Anisotropic Rabi model with a Kerr term: bounds on ⟨a†a⟩

A doublet (σz = ±1, σ₊ = σ₋† = |↑⟩⟨↓|) couples to an untruncated oscillator a. In units of a's quantum,
H = a†a + 0.5σz + 0.25a†²a² + 0.2(aσ₊ + a†σ₋) + 1.5(a†σ₊ + aσ₋).
Enclose ⟨a†a⟩ in the lowest of the states that H connects to |0,↓⟩ (no quanta).

Bounds are rounded outwards (lower ones down, upper ones up), and pivots are rounded down. Widths come from the printed numbers.

aσ₊ annihilates |0,↓⟩, and a†σ₊ and a†σ₋ alternately generate |0,↓⟩, |1,↑⟩, |2,↓⟩, |3,↑⟩, |4,↓⟩, …. In this chain d(n) = ⟨n|H|n⟩ and β(n) = ⟨n−1|H|n⟩², counting sites from 0.
|2j,↓⟩: d(2j) = 2j − 0.5 + 0.25(2j)(2j−1) = j² + 1.5j − 0.5, β(2j) = 0.04(2j).
|2j+1,↑⟩: d(2j+1) = (2j+1) + 0.5 + 0.25(2j+1)(2j) = j² + 2.5j + 1.5, β(2j+1) = 2.25(2j+1).
Thus d = −0.5, 1.5, 2, 5, 6.5, 10.5, 13, 18, … and β = 0, 2.25, 0.08, 6.75, 0.16, 11.25, 0.24, 15.75, ….

The lowest state is a trial state for H + εa†a, whose lowest level therefore obeys E(ε) ≤ E(0) + ε⟨a†a⟩. So E(0) is needed from above, and E(±ε) from below. The state ψ = (100, −54, 7, −3) has Σψ² = 12974 and Σdψ² = −5000 + 4374 + 98 + 45 = −483, and the links subtract 2(5400√2.25 + 378√0.08 + 21√6.75) ≥ 16522.9, so ⟨H⟩ ≤ (−483 − 16522.9)/12974 ≤ −1.3107. Its own value of a†a, (2916 + 98 + 27)/12974 ≈ 0.234, is no bound.

For ε = 0.05, d(2j) = j² + 1.6j − 0.5 and d(2j+1) = j² + 2.6j + 1.55. For any weight q > 0, a link can lower the energy by at most qψ(n)² + (β/q)ψ(n−1)², by a completed square. So H ≥ diag R, with R(n) = d(n) − q(n) − β(n+1)/q(n+1) and q(0) = 0. The weights q(2j) = 2j and q(2j+1) = 2(2j+1) give
R(2j) = j² + 1.6j − 0.5 − 2j − 1.125 = j² − 0.4j − 1.625,
R(2j+1) = j² + 2.6j + 1.55 − 2(2j+1) − 0.04 = j² − 1.4j − 0.49.
Beyond site 3, R(n) ≥ R(5) = 0.71 ≥ x = −1.2994, so there the pivots of H − x, eliminated inwards by p(n) = d(n) − x − β(n+1)/p(n+1), are at least q(n). From q(4) = 4, rounding down:
p(3): 6.4494 − 0.16/4 → 6.4094
p(2): 3.3994 − 6.75/6.4094 → 2.3462
p(1): 2.8494 − 0.08/2.3462 → 2.8153
p(0): 0.7994 − 2.25/2.8153 → 0.0001
All are positive, so E(0.05) ≥ −1.2994.

For ε = −0.05, d(2j) = j² + 1.4j − 0.5 and d(2j+1) = j² + 2.4j + 1.45. The same q gives R(2j) = j² − 0.6j − 1.625 and R(2j+1) = j² − 1.6j − 0.59. Beyond site 3, R(n) ≥ R(5) = 0.21 ≥ x = −1.3228, and from q(4) = 4:
p(3): 6.1728 − 0.16/4 → 6.1328
p(2): 3.2228 − 6.75/6.1328 → 2.1221
p(1): 2.7728 − 0.08/2.1221 → 2.7351
p(0): 0.8228 − 2.25/2.7351 → 0.0001
So E(−0.05) ≥ −1.3228.

Hence ⟨a†a⟩ ≥ (−1.2994 + 1.3107)/0.05 = 0.226 and ⟨a†a⟩ ≤ (−1.3107 + 1.3228)/0.05 = 0.242. With more digits in the energies, and ⟨a†a⟩ ≈ 0.234 as the scale:
last site kept | ε | lower | upper | width/⟨a†a⟩
1 | ±0.1 | 0.13 | 0.38 | 1.1
1 | ±0.01 | −0.68 | 1.13 | 7.7
1 | ±0.001 | −8.8 | 9.3 | 77
3 | ±0.1 | 0.228 | 0.241 | 0.056
3 | ±0.01 | 0.2311 | 0.2374 | 0.027
3 | ±0.001 | 0.209 | 0.259 | 0.21
6 | ±0.1 | 0.228 | 0.241 | 0.056
6 | ±0.01 | 0.2336 | 0.2349 | 0.0056
6 | ±0.001 | 0.23414 | 0.23427 | 5.6e-4

The curvature −E″(0) ≈ 0.12 adds about 0.12|ε| to the width at small ε, while errors in the energies are divided by |ε|. From the row with last site 6 and ε = ±0.001, 0.23414 ≤ ⟨a†a⟩ ≤ 0.23427.